A moment bootstrap for the extended Hubbard model on the rectangular lattice at n = 2/5

Spin-½ electrons move on an infinite two-dimensional lattice. The bond vectors, in the lattice basis, are of two types:
  α (chains): (1,0), with t = 1, V = 1.5
  β (between chains): (0,1), with t = 0.5, V = 0.75
Each site has four bonds.

  H = Σ_bonds [−t T_ij + V n_i n_j] + Σ_sites U d_i,

with T_ij = Σ_σ (c†_iσ c_jσ + h.c.), n_i = n_i↑ + n_i↓ and d_i = n_i↑ n_i↓. Here U = 1. There are n = 2/5 electrons per site, and e is the ground-state energy per site. Which families of operators raise the lower bound on e most?

Bounds on e are rounded outwards (lower ones down, upper ones up), and a tiny safety margin can shift even round values. Gaps and percentages come from the rounded bounds.

For any operators O_a, the matrix ⟨O_a† O_b⟩ is positive semidefinite. The expectation values (moments) of a ground state averaged over the symmetries of H obey this. So the least energy of all symmetric moments that do, and that have the given density, is a lower bound, which a sum of squares certifies. Sites are named by position, so 10 is the site at (1,0). The equation of motion
  [c↑(11), H] = −[c↑(01) + c↑(21)] − 0.5 [c↑(10) + c↑(12)] + n↓(11) c↑(11) + 1.5 [n(01) + n(21)] c↑(11) + 0.75 [n(10) + n(12)] c↑(11)
suggests which O to try.

Positive density matrices on single bonds, kept throughout, give e ≥ −1.2001. At that optimum the amplitudes g = ⟨c†_i↑ c_j↑⟩ around a site have Σg² = 4 × 0.200² ≈ 0.160, about at Pauli's limit ⟨n↑⟩(1 − ⟨n↑⟩) = 0.200 × 0.800 ≈ 0.160. Operators are taken from windows: those of radius 0 to 3, counted in bonds, around the site 00 hold 1, 5, 13 and 25 sites. Taking as O every c_i and c†_i in the largest window gives −0.9307. That optimum has Σg² = 2 × 0.172² + 2 × 0.122² ≈ 0.089. The site is empty, spin up, spin down or doubly occupied with probabilities 0.600, 0.200, 0.200 and 0, for which Cauchy–Schwarz allows 0.200(√0.600 + √0)² ≈ 0.120. Adding b_iσ = (2n_i,−σ − 1)c_iσ gives −0.8593. With windows of radius 0, 1, 2 and 3 this bound is −1.2001, −1.0880, −0.8880 and −0.8593.

Upper bounds come from trial states. Uncorrelated sites, filled at random so as to minimize just the on-site terms, have energy 0.36. A Hartree–Fock state with no appreciable local spins and about equal densities on all sites gives e ≤ −0.5834. Separate strips holding 5/6 of the bonds, in matrix-product states of bond dimension 120, give e ≤ −0.5696. A gap is the distance from a lower bound to −0.5834, relative to the energy 0.36 + 0.5834 = 0.9434 gained over the uncorrelated sites.

Each round now tries every remaining family and keeps the best. One-site operators fill the window of radius 2, and the others that of radius 1, which has 4 bonds. Here a pair i, j is a bond; a triple i, j, k is any three connected sites; l is two bonds from i; ñ_i = n_i − 1; S is the spin. Adjoints and all spin components are included. The 4-site ρ is the density matrix of the sites 00 01 10 11. A ground state also has ⟨[H, O]⟩ = 0, which is tried for number-conserving O of low degree whose equation needs no new moments. Each entry is the rise of the rounded lower bound, in percent of the distance 0.2759 from −0.8593 to the upper bound, and 0 stands for anything under 0.05.
family | new moments at first | round 1 | round 2 | round 3 | round 4 | round 5 | round 6
{n_i, n_i², S_i, c†_i c_j} | 87 | 11.7 | 4.2 | 3.7 | 1.4 | 0.4 | 0.2
{c_i c_i, c_i c_j} | 28 | 0 | 0 | 0.2 | 0.1 | 0 | 0
ñ_i c_j | 84 | 18.0 | 17.5 | kept | kept | kept | kept
S_i c_j | 84 | 15.5 | 10.7 | 7.1 | 6.2 | kept | kept
c†_i c_j c_j | 83 | 0 | 0.3 | 0.9 | 1.3 | 0.9 | 1.0
{c†_i b_j, b†_i b_j} | 37 | 1.4 | 0.5 | 0 | 0 | 0 | 0
c†_i c_j c_k | 508 | 0.8 | 6.6 | 7.8 | kept | kept | kept
ñ_i ñ_j c_k | 355 | 0 | 11.8 | 7.5 | 4.5 | 1.7 | kept
c_i c_j c_k | 56 | 0 | 0 | 0 | 0.3 | 0.2 | 0.1
S_i c_l | 129 | 1.2 | 3.5 | 0.3 | 0.9 | 0.7 | 0.5
4-site ρ | 275 | 18.3 | kept | kept | kept | kept | kept
⟨[H, O]⟩ = 0 | 0 | no equations | no equations | no equations | 0.3 | 0.1 | 0.1
Once 4-site ρ is in, the gain from ñ_i ñ_j c_k grows from 0% to 11.8%. Once 4-site ρ is in, the gain from c†_i c_j c_k grows from 0.8% to 6.6%.

In the ladder each row adds to those above it. The last columns are some uncertified means at one optimum. Sums and limits use their unrounded values.
added | moments | largest matrix | seconds for this solve alone | lower bound | gap | d_i | T_ij on α | n_i n_j on α | T_ij on β | n_i n_j on β | Σg² | its Cauchy–Schwarz limit
bonds only | 18 | 4 | <0.1 | −1.2001 | 65% | 0.000 | 0.800 | 0.000 | 0.800 | 0.000 | 0.160 | 0.120
c_i | 43 | 25 | <0.1 | −0.9307 | 37% | 0.000 | 0.688 | 0.000 | 0.486 | 0.000 | 0.089 | 0.120
b_i | 93 | 50 | 0.1 | −0.8593 | 29% | 0.005 | 0.659 | 0.005 | 0.435 | 0.006 | 0.078 | 0.141
4-site ρ | 368 | 50 | 0.5 | −0.8088 | 24% | 0.011 | 0.660 | 0.015 | 0.461 | 0.065 | 0.081 | 0.148
ñ_i c_j | 440 | 58 | 0.7 | −0.7604 | 19% | 0.024 | 0.651 | 0.027 | 0.476 | 0.085 | 0.081 | 0.157
c†_i c_j c_k | 918 | 94 | 2 | −0.7388 | 16% | 0.029 | 0.654 | 0.042 | 0.465 | 0.075 | 0.081 | 0.159
S_i c_j | 976 | 102 | 3 | −0.7216 | 15% | 0.032 | 0.655 | 0.050 | 0.465 | 0.079 | 0.081 | 0.159
ñ_i ñ_j c_k | 1363 | 120 | 6 | −0.7170 | 14% | 0.030 | 0.652 | 0.052 | 0.472 | 0.084 | 0.081 | 0.159
c†_i c_j c_j | 1423 | 128 | 5 | −0.7143 | 14% | 0.031 | 0.653 | 0.054 | 0.472 | 0.086 | 0.081 | 0.159
all the others at once | 1679 | 140 | 6 | −0.7121 | 14% | 0.030 | 0.653 | 0.056 | 0.474 | 0.087 | 0.081 | 0.159

From the bound −0.7143 after round 6, leaving out c_i costs 0.1398; ñ_i c_j costs 0.0161; 4-site ρ costs 0.0130; c†_i c_j c_k costs 0.0104; b_i costs 0.0101; S_i c_j costs 0.0067; ñ_i ñ_j c_k costs 0.0048; c†_i c_j c_j costs 0.0027.

The gap 0.1287 of the best bound splits among the terms of H by the difference of their uncertified means:
term | coefficient per site | mean in the bound | in the best trial state | part of the gap
d_i | 1 | 0.0296 | 0.0400 | 0.010
T_ij on α bonds | −1 | 0.6534 | 0.6566 | −0.003
n_i n_j on α bonds | 1.5 | 0.0556 | 0.1061 | 0.076
T_ij on β bonds | −0.5 | 0.4739 | 0.4535 | 0.010
n_i n_j on β bonds | 0.75 | 0.0869 | 0.1343 | 0.036

Result: −0.7121 ≤ e ≤ −0.5834, a gap of 14%.